Sums of squares for the gap of a qutrit chain with a matrix-product ground state

On an infinite chain with the states |0⟩, |1⟩, |2⟩, Ω has amplitudes ⋯A(s₁)A(s₂)⋯, where
A(0) = [[0,2], [0,1]]
A(1) = [[1,1], [0,0]]
A(2) = [[1,−1], [1,0]]
In H = Σhᵢ, each h projects 2 adjacent sites on the kernel of their density matrix in Ω. Bound the bulk gap Δ.

All bounds are rounded outwards (lower ones down, upper ones up). The percentage width comes from the printed bounds, as does the percentage after “at least”, which is rounded down.

The entries of A(s₁)A(s₂) give the 2-site states that occur in Ω:
(1,1): 2|02⟩ + |11⟩ + 2|12⟩ + |21⟩
(1,2): 2|00⟩ + 3|10⟩ + |11⟩ − |12⟩ + |20⟩ + |21⟩ − |22⟩
(2,1): |02⟩ + |21⟩ + |22⟩
(2,2): |00⟩ + 2|20⟩ + |21⟩ − |22⟩
They span 4 of 9 dimensions. Products of length 2 span all 2×2 matrices and 3 sites have exactly 4 zero-energy states. So on any longer stretch those differ only by their end indices, and Ω is the infinite chain's only one. The range of h, split into the parts P that it does not mix, is the orthogonal complement, spanned by these orthogonal vectors (squared norms in brackets):
P₁: φ₁ = |01⟩ (1)
P₂: φ₂ = |00⟩ + |02⟩ − |11⟩ − |21⟩ (4); φ₃ = |00⟩ − |02⟩ + |12⟩ + |22⟩ (4); φ₄ = 2|00⟩ − 2|10⟩ + |11⟩ − |12⟩ − 2|20⟩ + |21⟩ − |22⟩ (16); φ₅ = 2|00⟩ + 4|02⟩ − 6|10⟩ + 19|11⟩ − 7|12⟩ + 10|20⟩ − 13|21⟩ + 9|22⟩ (816)

The transfer map E(X) = ΣA(s)XA(s)ᵀ is [[2,0,0,6], [1,0,−1,2], [1,−1,0,2], [1,0,0,1]] on X₁₁,X₁₂,X₂₁,X₂₂. From (x + 1)²(x − 1)(x − 4) = 0 its top eigenvalue is λ = 4, with left eigenvector L = diag(1, 2) and right R = [[3,1], [1,1]]. The next in modulus is 1, so the correlation length is 0.721.

Upper bound. Superpose, with phases zˣ = e^(ikx), the states in which site x has B in place of A, where B(0) = 2e₂₂, B(1) = −e₁₂, B(2) = 2e₁₁ + e₁₂ + 3e₂₁ in matrix units eᵢⱼ. A term of H feels only the copies with B under it, and each φ with N ≠ 0 contributes:
φ | N = ⟨φ|BA + zAB⟩ | tr(N†LNR)/‖φ‖²
φ₂ | (−2+6z)e₁₁ + (−2+6z)e₁₂ + (−1+3z)e₂₁ + (−1+3z)e₂₂ | 90 − 54 cos k
φ₃ | (2−2z)e₁₁ + (−2+6z)e₁₂ + (1−z)e₂₁ + (−1+3z)e₂₂ | 12 − 6 cos k
φ₄ | −4ze₁₁ + (−4+4z)e₁₂ − 2ze₂₁ + (−2+2z)e₂₂ | 9/2
φ₅ | (8−20z)e₁₁ + (12−28z)e₁₂ + (−4+30z)e₂₁ + (−2+26z)e₂₂ | 1705/102 − (304/51) cos k
The sum 6284/51 − (3364/51) cos k, over λ²tr(LR) = 80, is the energy per site: 201/85 at k = π. Less their component 6/5 along Ω, copies 0,1,2,3 sites apart overlap by 64/25, −243/200, 57/200, −243/3200, and the Fourier sum of all overlaps is the squared norm per site, 144/25. So Δ ≤ 335/816. The single mode Σₓe^(ikx)(Oₓ − ⟨O⟩)Ω with O = |2⟩⟨2| and k = π gives 97/170. Optimizing B on 1, 2, 3, 4, 5 sites (8, 24, 72, 216, 648 parameters, 1 s) gives Δ ≤ 0.41052, 0.40955, 0.40942, 0.40940, 0.40939 at k = 0.

A short certificate, checked exactly, is M = 0.5{h₁,h₂} + 0.5{h₂,h₃} + {h₁,h₃} + ΣᵢΣ_P aᵢ(P) Pᵢ ≥ 0, where h = ΣP:
P | a₁, a₂, a₃ | 1 − Σa
P₁ | 0.2, 0.4, 0.15 | 0.25
P₂ | 0.19, 0.37, 0.19 | 0.25
The anticommutators have total weight 1 at each distance up to 2, as in H², and farther terms commute and have products ≥ 0. So the translates of M add up to at most H² − 0.25H, and Δ ≥ 0.25.

Lower bounds. Let εₘ be the least nonzero level of m consecutive terms with open ends. Terms more than 1 apart commute, so their products are ≥ 0, and ‖h‖ ≤ 1. Squaring the block and adding its translates, as Knabe did, then gives Δ ≥ (mεₘ − 1)/(m − 1). Gosset and Mozgunov's weights j(m + 1 − j) on the terms give (25/21)(ε₄ − 1/5) at m = 4. More flexibly, a semidefinite program makes Σᵢⱼhᵢhⱼ/(m − |i − j|) − γΣhᵢ/m + Y⊗1 − 1⊗Y ≥ 0 on the block, where Y acts on the excited states of m − 1 terms, within each class of strings that they connect. Over all translates Y cancels and only distant products are missing, so H² ≥ γH and Δ ≥ γ.
m | largest matrix | εₘ ≥ | Knabe | Gosset–Mozgunov | unknowns in Y | γ | seconds
2 | 27 | 0.4712 | none | none | 11 | 0.246 | 0.01
3 | 81 | 0.4689 | 0.203 | 0.234 | 276 | 0.4027 | 0.07
4 | 243 | 0.4407 | 0.254 | 0.286 | 3003 | 0.40855 | 7

What mattered at m = 3. Each version of that inequality is limited by a worst block state (uncertified), whose products at distance 0, 1, … add up to about the best γ, in units of its energy. With Y = 0 it has 25, 50, 25% of its energy on successive terms, whereas Y forces equal shares.
version | % of its energy in the leading parts of h | products by distance | γ
Y = 0 | P₂: 88, P₁: 12 | 1.000, −0.798, 0.008 | 0.210
no products beyond distance 1 | P₂: 68, P₁: 32 | 1.000, −0.697 | 0.302
full | P₂: 84, P₁: 16 | 1.000, −0.600, 0.003 | 0.4027
The best trial state puts 33, 67% of its energy in P₁, P₂.

So 0.40855 ≤ Δ ≤ 0.40939, a width of 0.21% of the upper bound. The level ε₄ exceeds Δ by at least 7.6%. A ring of 9 sites has gap 0.409 (uncertified).